Spin conditions in density-matrix bounds: ClAlP, (5e, 5o)

The model geometry is linear, with these bond lengths in Å: Al–P 2.15; Al–Cl 2.09. H is the Coulomb Hamiltonian of 5 electrons in the 5 natural orbitals of a ²B₂ CASSCF/def2-SVP solution, with 20 inner orbitals (12 a₁, 4 b₁, 4 b₂) kept full. This finite model is defined by its integrals in double precision, and its lower bounds say nothing about the continuum.

Orbitals (C2v labels; main atomic weights):
1 (a₁): σ on P; P 3s 52%, P 3p 38%
2 (b₁): π(Al–P); P 3p 75%, Al 3p 24%
3 (b₂): π(Al–P); P 3p 82%, Al 3p 16%
4 (b₁): π*(Al–P); Al 3p 58%, P 3p 24%, non-valence 15%
5 (b₂): π*(Al–P); Al 3p 50%, P 3p 15%, non-valence 33%

The determinant Φ with occupations |22100⟩ and unpaired spins up lies at −1041.8438 hartree. E is H's lowest doublet eigenvalue, in millihartree (mEh) from there, and −E will be called the correlation energy. How much does each way of imposing the spin tighten the lower bound, and can the bounds order the doublet and the quartet of this H?

Energy bounds are rounded outwards (lower ones down, upper ones up). The gaps and percentages that follow come from the printed numbers.

⟨H⟩ is linear in the one- and two-electron density matrices (the moments), so its minimum under conditions that every state obeys is a lower bound, here certified in interval arithmetic. The minimizing moments are called the optimum. With annihilators a, occupations n = a†a and their total N, ⟨B†B⟩ ≥ 0 for any linear combination B of monomials aa (D), a†a† (Q) or a†a (G). For aaa (T1) or a†aa (T2), the three-electron terms cancel in ⟨B†B + BB†⟩ ≥ 0. T2′ is ⟨B†B + CC†⟩ ≥ 0, where C is of type a†aa and B adds single annihilators to it.

Full CI (20 ²B₂ functions) gives a state Ψ with the leading weights |22100⟩ 0.966, |20120⟩ 0.013, |21011⟩ 0.0079, |02201⟩ 0.0043, |02102⟩ 0.0038, |02120⟩ 0.0028 and occupations 1.978, 1.964, 0.996, 0.042, 0.020. Ψ proves E ≤ −25.493 and is numerically exact, so a lower bound's gap to that is its own slack. The lowest quartet (⁴B₂, led by |21110⟩ 0.991, |01211⟩ 0.0042) is at most 160.537 and the lowest sextet (⁶A₁, led by |11111⟩ 1.00) is at most 482.6.

With only ⟨X(N − 5)⟩ = 0, for X = 1 or a†a, every spin is admitted. ⟨X(S_z − 1/2)⟩ = 0 admits every S ≥ 1/2. ⟨S²⟩ = 3/4 can also be put on spin-averaged moments. One can also fix ⟨S²⟩ together with any S_z of the doublet. In the top component, S_z = 1/2, which is Ψ's and has 3 ↑ and 2 ↓ electrons, ⟨S₋S₊⟩ = 3/4 − 1/2×3/2 = 0, so ⟨XS₊⟩ = 0 as well.

Lower bounds on E, with gaps over the correlation energy:
imposed | moments | DQG | DQG+T1 | DQG+T1+T2′ | seconds | ⟨S²⟩ at DQG
no spin | 70 | −35.97 (41%) | −29.04 (14%) | −25.830 (1.3%) | 0.1/0.1/0.4 | 0.76
S², averaged | 70 | −35.95 (41%) | −29.01 (14%) | −25.717 (0.88%) | 0.09/0.1/0.4 | 0.75
S_z = 1/2 alone | 153 | −28.10 (10%) | −25.903 (1.6%) | −25.499 (0.024%) | 0.2/0.3/1.0 | 0.78
S², S_z = 1/2, S₊ | 153 | −27.56 (8.1%) | −25.871 (1.5%) | −25.498 (0.020%) | 0.1/0.3/1 | 0.75

The top component closes 80% of the averaged DQG gap.

With S_z = 1/2 alone, the DQG optimum breaks ⟨XS₊⟩ = 0 for X = a†₃↓a₃↑.
term of XS₊ | Ψ | that optimum
a†₁↑a†₃↓a₃↑a₁↓ | 0.000 | 0.002
a†₂↑a†₃↓a₃↑a₂↓ | 0.000 | 0.005
n₃↓ − n₃↑n₃↓ | 0.001 | 0.012
a†₃↓a†₄↑a₄↓a₃↑ | 0.000 | −0.001
a†₃↓a†₅↑a₅↓a₃↑ | 0.000 | 0.000
sum | 0.001 (0 before rounding) | 0.018

Even in the top component, the DQG optimum violates T1, for example on orbitals 1 [σ on P], 3 [π(Al–P)] and 5 [π*(Al–P)]. For B = a₅↑a₃↓a₁↓ (braces are anticommutators), {B†, B} = n₁↓n₃↓n₅↑ + (1−n₁↓)(1−n₃↓)(1−n₅↑) = 1 − n₁↓ − n₃↓ − n₅↑ + n₁↓n₃↓ + n₁↓n₅↑ + n₃↓n₅↑ has the mean 0.003 in Ψ, but −0.003 in that optimum. Alone, this inequality gives E ≥ −27.477, closing 4.0% of the gap.

There too, the DQG optimum violates T2, for example on orbitals 1 [σ on P], 2, 3 [π(Al–P)] and 4, 5 [π*(Al–P)]. Take B₁ = a†₄↓a₃↑a₁↓ and B₂ = a†₂↓a₅↑a₁↓.
rounded mean of | Ψ | DQG
{B₁†, B₁} = n₁↓n₃↑(1−n₄↓) + (1−n₁↓)(1−n₃↑)n₄↓ = n₄↓ + n₁↓n₃↑ − n₁↓n₄↓ − n₃↑n₄↓ | 0.967 | 0.973
{B₂†, B₂} = n₁↓(1−n₂↓)n₅↑ + (1−n₁↓)n₂↓(1−n₅↑) | 0.008 | 0.001
{B₁†, B₂} = −[n₁↓ + (1−n₁↓)]a†₂↓a†₃↑a₅↑a₄↓ = −a†₂↓a†₃↑a₅↑a₄↓ | 0.068 | 0.076
In the last column the cross term's size exceeds the Cauchy–Schwarz limit √(0.973×0.001) = 0.031. For B = B₁ − 9B₂, ⟨B†B + BB†⟩ = 0.973 + 81×0.001 − 18×0.076 = −0.314, against 0.391 in Ψ. Alone, this 2×2 block gives E ≥ −27.493, closing 3.2% of the gap.

With averaged moments, the DQG optimum violates T1, for example on orbitals 1 [σ on P], 2 [π(Al–P)] and 4 [π*(Al–P)]. For B = a₄↑a₂↑a₁↓, {B†, B} = n₁↓n₂↑n₄↑ + (1−n₁↓)(1−n₂↑)(1−n₄↑) = 1 − n₁↓ − n₂↑ − n₄↑ + n₁↓n₂↑ + n₁↓n₄↑ + n₂↑n₄↑ has the rounded mean 0.000 in the averaged Ψ, but −0.010 in that optimum.

The quartet is bounded with averaged moments and ⟨S²⟩ = 15/4. With the top component's bounds and the two trial energies, that encloses its height above the doublet.
conditions | quartet ≥ | at least | at most
DQG | 149.01 | 149.01 − (−25.493) = 174.503 | 160.537 − (−27.56) = 188.097
DQG+T1 | 157.58 | 157.58 − (−25.493) = 183.073 | 160.537 − (−25.871) = 186.408
DQG+T1+T2′ | 157.96 | 157.96 − (−25.493) = 183.453 | 160.537 − (−25.498) = 186.035
DQG proves that the doublet is the lower of the two in these orbitals, and the last rung pins the splitting to a width of 2.582, or 1.4% of the trial energies' difference.